Three lower bounds compared for a hindered plane rotor

(a) A plane rotor has H = −d²/dθ² + V with V = −(1/10) cos θ + (1/20) cos 2θ, on 2π-periodic functions and in units of its rotational constant. E₀ is its lowest energy. Bound E₀ by a solvable potential, by a factorization and by Temple's inequality.
(b) As in (a), with V = −(1/5) cos θ + (1/20) cos 2θ.
(c) As in (a), with V = −(1/2) cos θ + (1/20) cos 2θ.

Bounds are rounded outwards (lower ones down, upper ones up), and energy variances are rounded up. Gaps, percentages and ratios of misses come from the rounded numbers as printed.

(a) The ground state has no node, so work among states even in θ. With c = cos θ ∈ [−1, 1], V = c²/10 − c/10 − 1/20.

Without V, level n is n². Since
  V + 3/40 = c²/10 − c/10 + 1/40 = (1/10)(c − 1/2)² ≥ 0
min–max gives E₀ ≥ −3/40.

For real W(θ), integrating ‖ψ′ + Wψ‖² by parts gives H = A†A + U, with A = d/dθ + W and U = V + W′ − W². As A†A ≥ 0, E₀ ≥ inf U, and a number lies under U if the difference can be written with no negative term. With W = a sin θ, U = (a² + 1/10)c² + (a − 1/10)c − a² − 1/20, and inf U is largest near a = 0.0708. For W = (1/10) sin θ,
  W′ = c/10 and W² = 1/100 − c²/100
  U = 11c²/100 − 3/50
  U + 3/50 = 11c²/100 ≥ 0
so E₀ ≥ −3/50 = −0.06.

Let E₁ be the next level in this sector. Without V, level n is n². Since
  V + 3/40 = c²/10 − c/10 + 1/40 = (1/10)(c − 1/2)² ≥ 0
min–max gives E₁ ≥ 1 − 3/40 = 37/40 > 7/8. If E₁ ≥ ρ, then (H − E₀)(H − ρ) ≥ 0, so a state of mean energy η < ρ and variance σ² gives Temple's bounds η − σ²/(ρ − η) ≤ E₀ ≤ η.

For ψ = 1 + c/8, Hψ = c³/80 + 7c²/80 + 3c/160 − 1/20. Averaging over the normalized measure, ⟨cⁿ⁺²⟩/⟨cⁿ⟩ = (n + 1)/(n + 2) and odd moments vanish, so ⟨c²⟩ = 1/2, ⟨c⁴⟩ = 3/8 and ⟨c⁶⟩ = 5/16. Then
  ‖ψ‖² = ⟨c²/64 + c/4 + 1⟩ = 1/128 + 1 = 129/128
  (ψ, Hψ) = ⟨c⁴/640 + 3c³/128 + 23c²/256 + c/80 − 1/20⟩ = 3/5120 + 23/512 − 1/20 = −23/5120
  ‖Hψ‖² = ⟨c⁶/6400 + 7c⁵/3200 + 13c⁴/1600 + 13c³/6400 − 43c²/5120 − 3c/1600 + 1/400⟩ = 1/20480 + 39/12800 − 43/10240 + 1/400 = 143/102400
so η = (−23/5120)/(129/128) = −23/5160 and σ² = (143/102400)/(129/128) − (23/5160)² < 0.00137. Thus E₀ ≥ −23/5160 − 0.00137/(7/8 + 23/5160) > −0.00602.

So −0.00602 ≤ E₀ ≤ −0.00445, a gap of 2.2% of the zero-point energy (0.0699). Numerically (uncertified) E₀ ≈ −0.005109. On the same scale the lower bounds −0.07500, −0.06000 and −0.00602 miss it by 100%, 79% and 1.3%, and the upper by 0.94%. Here Temple's inequality comes 0.054891/0.000911 ≈ 60 times closer than the factorization.

(b) With c = cos θ ∈ [−1, 1], V = c²/10 − c/5 − 1/20.

Without V, level n is n². Since
  V + 3/20 = c²/10 − c/5 + 1/10 = (1/10)(1 − c)² ≥ 0
min–max gives E₀ ≥ −3/20.

With W = (bc + a) sin θ, U = b²c⁴ + 2abc³ + (a² − b² + 2b + 1/10)c² + (−2ab + a − 1/5)c − a² − b − 1/20, and inf U is largest near a = 0.188 and b = −0.0626. For W = (3/16 − c/16) sin θ,
  W′ = −c²/8 + 3c/16 + 1/16 and W² = −c⁴/256 + 3c³/128 − c²/32 − 3c/128 + 9/256
  U = c⁴/256 − 3c³/128 + c²/160 + 7c/640 − 29/1280
  U + 1/40 = (1 − c)[(c + 1/3)²(161/7680 − c/256) + (3/2560)(c − 1/9)²] ≥ 0
so E₀ ≥ −1/40 = −0.025.

Without V, level n is n². Since
  V + 3/20 = c²/10 − c/5 + 1/10 = (1/10)(1 − c)² ≥ 0
min–max gives E₁ ≥ 1 − 3/20 = 17/20 > 4/5.

For ψ = 1 + c/5, Hψ = c³/50 + 3c²/50 − c/100 − 1/20. Averaging over the normalized measure, ⟨cⁿ⁺²⟩/⟨cⁿ⟩ = (n + 1)/(n + 2) and odd moments vanish, so ⟨c²⟩ = 1/2, ⟨c⁴⟩ = 3/8 and ⟨c⁶⟩ = 5/16. Then
  ‖ψ‖² = ⟨c²/25 + 2c/5 + 1⟩ = 1/50 + 1 = 51/50
  (ψ, Hψ) = ⟨c⁴/250 + 4c³/125 + 29c²/500 − c/50 − 1/20⟩ = 3/2000 + 29/1000 − 1/20 = −39/2000
  ‖Hψ‖² = ⟨c⁶/2500 + 3c⁵/1250 + 2c⁴/625 − 2c³/625 − 59c²/10000 + c/1000 + 1/400⟩ = 1/8000 + 3/2500 − 59/20000 + 1/400 = 7/8000
so η = (−39/2000)/(51/50) = −13/680 and σ² = (7/8000)/(51/50) − (13/680)² < 0.000493. Thus E₀ ≥ −13/680 − 0.000493/(4/5 + 13/680) > −0.01972.

So −0.01972 ≤ E₀ ≤ −0.01911, a gap of 0.47% of the zero-point energy (0.131). Numerically (uncertified) E₀ ≈ −0.019272. On the same scale the lower bounds −0.15000, −0.02500 and −0.01972 miss it by 100%, 4.4% and 0.34%, and the upper by 0.12%. Here Temple's inequality comes 0.005728/0.000448 ≈ 13 times closer than the factorization.

(c) With c = cos θ ∈ [−1, 1], V = c²/10 − c/2 − 1/20.

Without V, level n is n². Since
  V + 9/20 = c²/10 − c/2 + 2/5 = (1 − c)(2/5 − c/10) ≥ 0
min–max gives E₀ ≥ −9/20.

With W = (bc + a) sin θ, U = b²c⁴ + 2abc³ + (a² − b² + 2b + 1/10)c² + (−2ab + a − 1/2)c − a² − b − 1/20, and inf U is largest near a = 0.424 and b = −0.102. For W = (21/50 − c/10) sin θ,
  W′ = −c²/5 + 21c/50 + 1/10 and W² = −c⁴/100 + 21c³/250 − 104c²/625 − 21c/250 + 441/2500
  U = c⁴/100 − 21c³/250 + 83c²/1250 + c/250 − 79/625
  U + 13/100 = (1 − c)[(361/90000)(c + 18/19)² + c²(6299/90000 − c/100)] ≥ 0
so E₀ ≥ −13/100 = −0.13.

Without V, level n is n². Since
  V + 9/20 = c²/10 − c/2 + 2/5 = (1 − c)(2/5 − c/10) ≥ 0
min–max gives E₁ ≥ 1 − 9/20 = 11/20 > 13/25.

For ψ = 1 + 2c/5, Hψ = c³/25 − c²/10 − 3c/25 − 1/20. Averaging over the normalized measure, ⟨cⁿ⁺²⟩/⟨cⁿ⟩ = (n + 1)/(n + 2) and odd moments vanish, so ⟨c²⟩ = 1/2, ⟨c⁴⟩ = 3/8 and ⟨c⁶⟩ = 5/16. Then
  ‖ψ‖² = ⟨4c²/25 + 4c/5 + 1⟩ = 2/25 + 1 = 27/25
  (ψ, Hψ) = ⟨2c⁴/125 − 37c²/250 − 7c/50 − 1/20⟩ = 3/500 − 37/500 − 1/20 = −59/500
  ‖Hψ‖² = ⟨c⁶/625 − c⁵/125 + c⁴/2500 + c³/50 + 61c²/2500 + 3c/250 + 1/400⟩ = 1/2000 + 3/20000 + 61/5000 + 1/400 = 307/20000
so η = (−59/500)/(27/25) = −59/540 and σ² = (307/20000)/(27/25) − (59/540)² < 0.00228. Thus E₀ ≥ −59/540 − 0.00228/(13/25 + 59/540) > −0.1129.

So −0.1129 ≤ E₀ ≤ −0.1092, a gap of 1.1% of the zero-point energy (0.339). Numerically (uncertified) E₀ ≈ −0.11053. On the same scale the lower bounds −0.4500, −0.1300 and −0.1129 miss it by 100%, 5.7% and 0.70%, and the upper by 0.39%. Here Temple's inequality comes 0.01947/0.00237 ≈ 8.2 times closer than the factorization.